Forces and potentials from energy bounds for ¹A₁, ³A₁ and ³B₂ in LiH₂³⁺ (equilateral triangle, R = 1.25 bohr)

Two electrons move in the continuum around fixed nuclei: Li, H(1) and H(2) form an equilateral triangle of side R, where R = 1.25. In atomic units Ĥ = h₁ + h₂ + 1/r₁₂, with h = −∇²/2 − 3/r_Li − 1/r_H(1) − 1/r_H(2). Energies omit the nuclear repulsion, 1/1.25 + 2·3/1.25 = 5.6. The point group is C2v, with Li at (0, 0, 0.43), H(1) at (0, 0.63, −0.65) and H(2) at (0, −0.63, −0.65). In each of the sectors ¹A₁ (totally symmetric), ³A₁ and ³B₂ (transforming like y), the levels are E₀ ≤ E₁ ≤ …, with each multiplet counted once. What does an enclosure of E₀ prove about the exact state?

Bounds are rounded outwards (lower ones and ρ down, upper ones up), and the factor 2λ + 2c − s is rounded up. Relative widths come from the printed numbers.

Certified lower bounds on the levels of h include −6.138 (1a₁), −3.216 (2a₁), −2.649 (1b₂), −2.055 (3a₁), −1.512 (2b₂), −1.473 (4a₁) and −1.228 (3b₂). Their sums bound the levels of Ĥ, as the repulsion is positive. Bazley's projection, 1/r₁₂ ≥ (Q r₁₂ Q)⁻¹ with Q spanned by the pairs of 40 orbitals, restores part of it:

sector | some low configurations without repulsion | Bazley's E₀ ≥ | Bazley's E₁ ≥
¹A₁ | (1a₁)² −12.276, 1a₁ 2a₁ −9.354, 1a₁ 3a₁ −8.193 | −10.705 | −8.428
³A₁ | 1a₁ 2a₁ −9.354, 1a₁ 3a₁ −8.193, 1a₁ 4a₁ −7.611 | −8.604 | −7.571
³B₂ | 1a₁ 1b₂ −8.787, 1a₁ 2b₂ −7.650, 1a₁ 3b₂ −7.366 | −8.053 | −7.117

A normalized ψ of K correlated Gaussians has λ = ⟨Ĥ⟩ and r = (Ĥ − λ)ψ. Even with half its kinetic energy, h is certified to stay above −11.1. So with T the electrons' kinetic energy and any s > 0, Ĥ + c ≥ (T + s)/2 for c = 22.2 + s/2. Given ρ ≤ E₁ and μ ≥ ⟨r|(Ĥ + c)⁻¹|r⟩, the weighted Temple inequality bounds λ − E₀ by ε = μ(ρ + c)/(ρ − λ). Where Bazley's bound on E₀ is closer, ε is the distance to that. The part χ of ψ orthogonal to the exact state lies above ρ and has ⟨χ|Ĥ − E₀|χ⟩ ≤ ε, so ‖χ‖² ≤ b = ε/(ρ − λ) and ⟨χ|T|χ⟩ ≤ τ = 2ε + (2λ + 2c − s)b. By hydrogen's inequality ⟨χ|1/r|χ⟩ ≤ ‖χ‖‖∇χ‖, its 1/r₁₂ is at most √(bτ), and its Σ1/r over both electrons twice that. For an operator A ≥ 0, √⟨A⟩ obeys the triangle inequality, so the exact mean lies between the two values (√⟨ψ|A|ψ⟩ ± √⟨χ|A|χ⟩)², once the larger is divided by 1 − b. Each step is rounded outwards, with μ covering the rounding of λ, and each ± has one more unit in its last digit for the rounding of the root before it.

¹A₁ has ρ = −8.428, s = 5 and c = 24.7. Some smaller bases give:

K | λ | μ | ε | b | τ | √(T in ψ) ± √τ | exact T
32 | −10.58059 | 0.000685 | 0.00518 | 0.00241 | 0.0664 | 2.676 ± 0.259 | [5.8, 8.7]
64 | −10.580840 | 6.11×10⁻⁵ | 0.000462 | 0.000215 | 0.00593 | 2.6761 ± 0.0772 | [6.75, 7.59]
128 | −10.5808618 | 4.31×10⁻⁶ | 0.0000326 | 1.52×10⁻⁵ | 0.000419 | 2.6761 ± 0.0206 | [7.05, 7.28]

At K = 256 (46 s), λ = −10.58086312 and μ = 7.37×10⁻⁷. Rounding up, ε = 0.00000558, b = 0.00000558/2.15286312 = 2.60×10⁻⁶, τ = 2·0.00000558 + 23.24·2.60×10⁻⁶ = 7.16×10⁻⁵ and √(bτ) = 1.37×10⁻⁵.

A | mean in ψ | its root ± √(bound in χ) | exact mean | relative width
T | 7.161701 | 2.67614 ± 0.00848 | [7.116, 7.208] | 1.3%
1/r₁₂ | 1.536001 | 1.23936 ± 0.00372 | [1.526, 1.546] | 1.3%
Σ1/r_Li | 5.273609 | 2.29643 ± 0.00525 | [5.249, 5.298] | 0.93%
Σ1/r_H(1) | 1.728869 | 1.31486 ± 0.00525 | [1.715, 1.743] | 1.6%

³A₁ has ρ = −7.571, s = 5 and c = 24.7. Some smaller bases give:

K | λ | μ | ε | b | τ | √(T in ψ) ± √τ | exact T
32 | −8.5893 | 0.00159 | 0.0147 | 0.0145 | 0.425 | 2.526 ± 0.653 | [3.5, 10.3]
64 | −8.58999 | 0.000187 | 0.00315 | 0.00310 | 0.0908 | 2.526 ± 0.303 | [4.9, 8.1]
128 | −8.590059 | 2.09×10⁻⁵ | 0.000352 | 0.000346 | 0.0102 | 2.526 ± 0.102 | [5.8, 7.0]

At K = 256 (43 s), λ = −8.5900659 and μ = 3.08×10⁻⁶. Rounding up, ε = 0.0000518, b = 0.0000518/1.0190659 = 5.09×10⁻⁵, τ = 2·0.0000518 + 27.22·5.09×10⁻⁵ = 0.00149 and √(bτ) = 0.000276.

A | mean in ψ | its root ± √(bound in χ) | exact mean | relative width
T | 6.38274 | 2.5264 ± 0.0388 | [6.18, 6.59] | 6.4%
1/r₁₂ | 0.73057 | 0.8547 ± 0.0168 | [0.702, 0.760] | 7.9%
Σ1/r_Li | 3.88692 | 1.9715 ± 0.0236 | [3.79, 3.99] | 5.1%
Σ1/r_H(1) | 2.02131 | 1.4217 ± 0.0236 | [1.95, 2.09] | 6.9%

³B₂ has ρ = −7.117, s = 5 and c = 24.7. Some smaller bases give:

K | λ | μ | ε | b | τ | √(T in ψ) ± √τ | exact T
32 | −8.0383 | 0.00157 | 0.0147 | 0.0160 | 0.483 | 2.422 ± 0.696 | [2.9, 9.9]
64 | −8.03899 | 0.000185 | 0.00353 | 0.00383 | 0.116 | 2.422 ± 0.342 | [4.3, 7.7]
128 | −8.039057 | 2.68×10⁻⁵ | 0.000512 | 0.000556 | 0.0168 | 2.422 ± 0.131 | [5.2, 6.6]

At K = 256 (44 s), λ = −8.0390658 and μ = 4.35×10⁻⁶. Rounding up, ε = 0.0000830, b = 0.0000830/0.9220658 = 9.01×10⁻⁵, τ = 2·0.0000830 + 28.33·9.01×10⁻⁵ = 0.00272 and √(bτ) = 0.000496.

A | mean in ψ | its root ± √(bound in χ) | exact mean | relative width
T | 5.86495 | 2.4218 ± 0.0523 | [5.61, 6.13] | 8.9%
1/r₁₂ | 0.70635 | 0.8404 ± 0.0224 | [0.669, 0.745] | 11%
Σ1/r_Li | 3.69624 | 1.9226 ± 0.0316 | [3.57, 3.82] | 6.8%
Σ1/r_H(1) | 1.76082 | 1.3270 ± 0.0316 | [1.67, 1.85] | 10%

The total energy E is E₀ ∈ [λ − ε, λ] plus the centres' own 5.6. The virial theorem gives the force on a uniform stretch, −R dE/dR = E + ⟨T⟩:

state | E | E + ⟨T⟩ | dE/dR | the frame tends to
¹A₁ | [−4.9809, −4.9808] | [2.1351, 2.2272] | [−1.782, −1.708] | expand
³A₁ | [−2.9902, −2.9900] | [3.1898, 3.6000] | [−2.88, −2.55] | expand
³B₂ | [−2.4392, −2.4390] | [3.1708, 3.6910] | [−2.96, −2.53] | expand

The exact means are ordered (with overlapping ones in braces) as follows.
T: ³B₂ < ³A₁ < ¹A₁
1/r₁₂: {³B₂, ³A₁} < ¹A₁
Σ1/r_Li: {³B₂, ³A₁} < ¹A₁
Σ1/r_H(1): {³B₂, ¹A₁} < ³A₁